Enclosing the natural occupation numbers of HMgBr

HMgBr is linear, in the order H–Mg–Br along z. It has Mg–H = 1.68 Å and Mg–Br = 2.36 Å. Ĥ is the Coulomb Hamiltonian of 10 electrons (38 more are frozen) in 9 orbitals: 10σ² 11σ² 12σ² 5π⁴ of Hartree–Fock (RHF) in cc-pVDZ, and the 4 virtual combinations closest to the ANO-RCC-MB space. Its rounded integrals define a finite-basis problem, not the continuum one. Energies are in mEh, with totals counted from E(RHF) = −2772.645 Eh. The Fock levels are 10σ −965 (88% on Br), 11σ −457 (67% on Br), 12σ −407 (46% on H), 5π −401 (96% on Br), 6π 78 (96% on Mg), 13σ 117 (74% on Mg) and 14σ 417 (63% on Mg). Percentages are uncertified weights of orbitals on atoms and, below, of vectors in excitations i → a of the RHF determinant (only the largest are listed).

ψ is the lowest of 1436 ¹A₁ states (in C₂v), and n₁ ≥ … ≥ n₉ are the eigenvalues of its spin-summed one-electron density matrix. Given sharp floors L under its energy and β under the next level, bound them from the energies E and occupations of trial states φ: Ritz vectors in the Hartree–Fock determinant's Krylov spaces. Bounds are rounded outwards. Widths are taken from the printed bounds; other table entries, intermediate steps and diagnostics use unrounded values.

As an exception, sums of occupations come from their rounded bounds. The margin (±) from Weyl's inequality is rounded up.

The second ¹A₁ level (89% 5π → 6π), rounded down, is β = 237. A verified Cholesky factorization of Ĥ − β plus a rank-one term proves that only ψ lies below it (this step needs the whole matrix, and is not timed below). A converged Temple bound gives L ≈ −22.8583. By Eckart, the angle between φ and ψ has sin²θ ≤ (E − L)/(β − L). Half of any orbital's occupation is a probability, sin²α, and no measurement separates two states by more than their angle, so α moves by at most θ. By min–max this holds for each n_k.

Krylov 4 lies 0.45588 above L, so θ ≤ arcsin √(0.45588/259.858) ≈ 0.04190. Its n₆ = 0.0362 has α = 0.1349, so ψ's lies between 2 sin²(0.1349 − θ) and 2 sin²(0.1349 + θ), in [0.017, 0.062]. Its n₅ = 1.9638 has α = 1.4358, so ψ's lies between 2 sin²(1.4358 − θ) and 2 sin²(1.4358 + θ), in [1.938, 1.983]. Weyl's inequality with the trace distance gives only n₆ = 0.0362 ± 0.0838, which does not even prove it positive. The last column divides by the uncertified true n₆ = 0.0377.
φ | dimension | ms to find φ | E − L | θ ≤ | true θ (uncertified) | n₅ of φ | of ψ | n₆ of φ | of ψ | width/n₆
RHF | 1 | <0.1 | 22.9 | 0.302 | 0.17 | 2 | [1.824, 2] | 0 | [0, 0.176] | 4.7
Krylov 2 | 2 | 5 | 2.91 | 0.106 | 0.069 | 1.9752 | [1.906, 2] | 0.0238 | [0, 0.092] | 2.4
Krylov 4 | 4 | 11 | 0.456 | 0.0419 | 0.034 | 1.9638 | [1.938, 1.983] | 0.0362 | [0.017, 0.062] | 1.2
Krylov 6 | 6 | 16 | 0.130 | 0.0224 | 0.017 | 1.9627 | [1.949, 1.974] | 0.0380 | [0.026, 0.052] | 0.69
Krylov 8 | 8 | 25 | 0.0349 | 0.0116 | 0.0074 | 1.9627 | [1.956, 1.969] | 0.0380 | [0.031, 0.045] | 0.37
Krylov 12 | 12 | 43 | 0.00159 | 0.00248 | 0.0020 | 1.9627 | [1.9613, 1.9640] | 0.0378 | [0.0364, 0.0392] | 0.074
Krylov 16 | 16 | 55 | 0.000184 | 0.000841 | 0.00060 | 1.9627 | [1.96221, 1.96313] | 0.0377 | [0.03727, 0.03819] | 0.024

With Krylov 16's θ ≤ 0.000841:
occupation | φ's natural orbital | in φ | α | in ψ
n₁ | 89% 10σ | 1.99969 | 1.55836 | [1.999647, 1.999732]
n₂, n₃ | 100% 5π | 1.99583 | 1.52513 | [1.99567, 1.99599]
n₄ | 75% 11σ | 1.98979 | 1.49929 | [1.98955, 1.99004]
n₅ | 83% 12σ | 1.96267 | 1.43375 | [1.96221, 1.96313]
n₆ | 63% 13σ | 0.03773 | 0.13778 | [0.03727, 0.03819]
n₇ | 63% 14σ | 0.00849 | 0.06519 | [0.00827, 0.00871]
n₈, n₉ | 100% 6π | 0.00498 | 0.04994 | [0.00481, 0.00516]

The weak occupations, from n₆ on, add up to [0.0551, 0.0573], while 10 less the others gives [0.0551, 0.0573]. Between 0.02 and 1.98, a common rule for choosing active orbitals, lie n₅ to n₆, and provably no others. Lowering L by 0.1 would widen n₆ to [0.027, 0.050], by 1 to [0.011, 0.079] and by 10 to [0, 0.212].

Varying Mg–Br, with new orbitals, Krylov 16 gives:
Mg–Br | E − L | β − L | θ ≤ | n₅ of φ | of ψ | n₆ of φ | of ψ
2.10 Å | 9.47×10⁻⁵ | 289 | 0.000573 | 1.9644 (12σ) | [1.96405, 1.96467] | 0.0353 (13σ) | [0.03500, 0.03562]
2.36 Å | 0.000184 | 260 | 0.000841 | 1.9627 (12σ) | [1.96221, 1.96313] | 0.0377 (13σ) | [0.03727, 0.03819]
2.80 Å | 0.000274 | 215 | 0.00113 | 1.9594 (11σ) | [1.9588, 1.9601] | 0.0441 (13σ) | [0.0434, 0.0448]
3.20 Å | 0.00110 | 171 | 0.00255 | 1.9553 (11σ) | [1.9538, 1.9569] | 0.0547 (13σ) | [0.0530, 0.0564]
3.80 Å | 0.0168 | 109 | 0.0124 | 1.9272 (12σ) | [1.917, 1.937] | 0.0857 (13σ) | [0.075, 0.096]

So n₆ rises at each step from 2.10 Å to 3.80 Å.